Critical couplings of the finite-range well r, from Birman–Schwinger traces

In the continuum in three dimensions, H = −∇² − g v(r) (ħ = 1, mass ½), with v(r) = r for r < 1 and v = 0 beyond. Bound states with ℓ = 0 appear at couplings g₁ < g₂ < …. Bound the first two from the sums Tₙ = Σⱼ gⱼ⁻ⁿ, then repeat for ℓ = 1 and for ℓ = 2.

Bounds are rounded outwards (lower ones down, upper ones up). Percentages come from the printed numbers.

At zero energy the radial function is f, with f″ + 2f′/r = −g v f and f(0) = 1. It joins 1/r at r = 1 when the Jost function D(g) = f(1) + f′(1) vanishes. In f = Σ(−g)ⁿfₙ, with f₀ = 1, the step from v fₙ to fₙ₊₁ turns r^p into r^(p+2)/((p + 2)(p + 3)). With D = Σ(−g)ⁿdₙ, so that dₙ₊₁ = ∫₀¹ r v fₙ dr:

v f₀ = r
f₁ = r³/12
d₁ = 1/3 ≈ 0.3333333
v f₁ = r⁴/12
f₂ = r⁶/504
d₂ = 1/72 ≈ 0.01388889
v f₂ = r⁷/504
f₃ = r⁹/45360
d₃ = 1/4536 ≈ 0.0002204586
v f₃ = r¹⁰/45360
f₄ = r¹²/7076160
d₄ = 1/544320 ≈ 1.837155×10⁻⁶

Decimals are shown rounded, and later steps use unrounded values. D is the determinant Π(1 − g/gⱼ) of a positive kernel, so T₁ = d₁, T₂ = d₁T₁ − 2d₂, and so on by Newton's identities:

T₂ = 1/9 − 1/36 = 1/12 ≈ 0.08333333
T₃ = 1/36 − 1/216 + 1/1512 = 1/42 ≈ 0.02380952
T₄ = 1/126 − 1/864 + 1/13608 − 1/136080 = 23/3360 ≈ 0.006845238

Positivity means Tₙ^(−1/n) < g₁ < Tₙ₋₁/Tₙ. By Bonferroni's inequalities, the first zero of D cut off at order n is a lower bound for odd n and an upper one for even n. A validated node count gives 3.4766190 < g₁ < 3.4766191, and brackets give each printed bound's relative error, from the middle of that interval.

n | Tₙ^(−1/n) | Tₙ₋₁/Tₙ | zero at order n
1 | 3.00 (14%) | none | 3.00 (14%)
2 | 3.464 (0.36%) | 4.00 (15%) | 3.515 (1.1%)
3 | 3.47602 (0.017%) | 3.500 (0.67%) | 3.4755 (0.032%)
4 | 3.476585 (0.00098%) | 3.4783 (0.048%) | 3.476639 (0.00057%)

Four traces also define a 2×2 Ritz problem, (T₁ − gT₂)(T₃ − gT₄) = (T₂ − gT₃)², or g² − 84g + 280 = 0. Its roots G₁ ≈ 3.47728 and G₂ ≈ 80.523 give g₁ ≤ 3.47728, 2.5 times closer than T₃/T₄, and g₂ ≤ 80.6. Taking G₂⁻⁴ ≈ 2.38×10⁻⁸ out of T₄ gives g₁ ≥ 3.476588, barely above 3.476585. Taking G₁⁻² ≈ 0.082703 out of T₂ gives g₂ ≥ 39.8, which is 9.8% below the node count's g₂ ≈ 44.138.

For ℓ = 1, the divisor is (p + 2)(p + 5) and D = f(1) + f′(1)/3:
v f₀ = r
f₁ = r³/18
d₁ = 1/9 ≈ 0.1111111
v f₁ = r⁴/18
f₂ = r⁶/972
d₂ = 1/324 ≈ 0.003086420
v f₂ = r⁷/972
f₃ = r⁹/104976
d₃ = 1/26244 ≈ 0.00003810395
v f₃ = r¹⁰/104976
f₄ = r¹²/18895680
d₄ = 1/3779136 ≈ 2.646107×10⁻⁷
T₂ = 1/81 − 1/162 = 1/162 ≈ 0.006172840
T₃ = 1/1458 − 1/2916 + 1/8748 = 1/2187 ≈ 0.0004572474
T₄ = 1/19683 − 1/52488 + 1/236196 − 1/944784 = 11/314928 ≈ 0.00003492862
Then g² − 162g + 1944 = 0, so 13.0080 ≤ g₁ ≤ 13.052 and, from T₂, 57.5 ≤ g₂ ≤ 149.0.

For ℓ = 2, the divisor is (p + 2)(p + 7) and D = f(1) + f′(1)/5:
v f₀ = r
f₁ = r³/24
d₁ = 1/15 ≈ 0.06666667
v f₁ = r⁴/24
f₂ = r⁶/1584
d₂ = 1/720 ≈ 0.001388889
v f₂ = r⁷/1584
f₃ = r⁹/199584
d₃ = 1/71280 ≈ 0.00001402918
v f₃ = r¹⁰/199584
f₄ = r¹²/40715136
d₄ = 1/11975040 ≈ 8.350703×10⁻⁸
T₂ = 1/225 − 1/360 = 1/600 ≈ 0.001666667
T₃ = 1/9000 − 1/10800 + 1/23760 = 1/16500 ≈ 0.00006060606
T₄ = 1/247500 − 1/432000 + 1/1069200 − 1/2993760 = 43/18480000 ≈ 2.326840×10⁻⁶
Then g² − 264g + 6160 = 0, so 25.604 ≤ g₁ ≤ 25.87 and, from T₂, 76.1 ≤ g₂ ≤ 239.

In these two cases node counts give g₁ ≈ 13.0122 and 25.638, and g₂ ≈ 68.560 and 95.950, so g₂/g₁ goes from 12.7 to 5.27 and 3.74. Bargmann's 1/T₁ now falls short of g₁ by 31% and 41%, and T₂^(−1/2) by 2.2% and 4.5%. Since 25.87 < 39.8, the first ℓ = 2 level binds before the second ℓ = 0 level.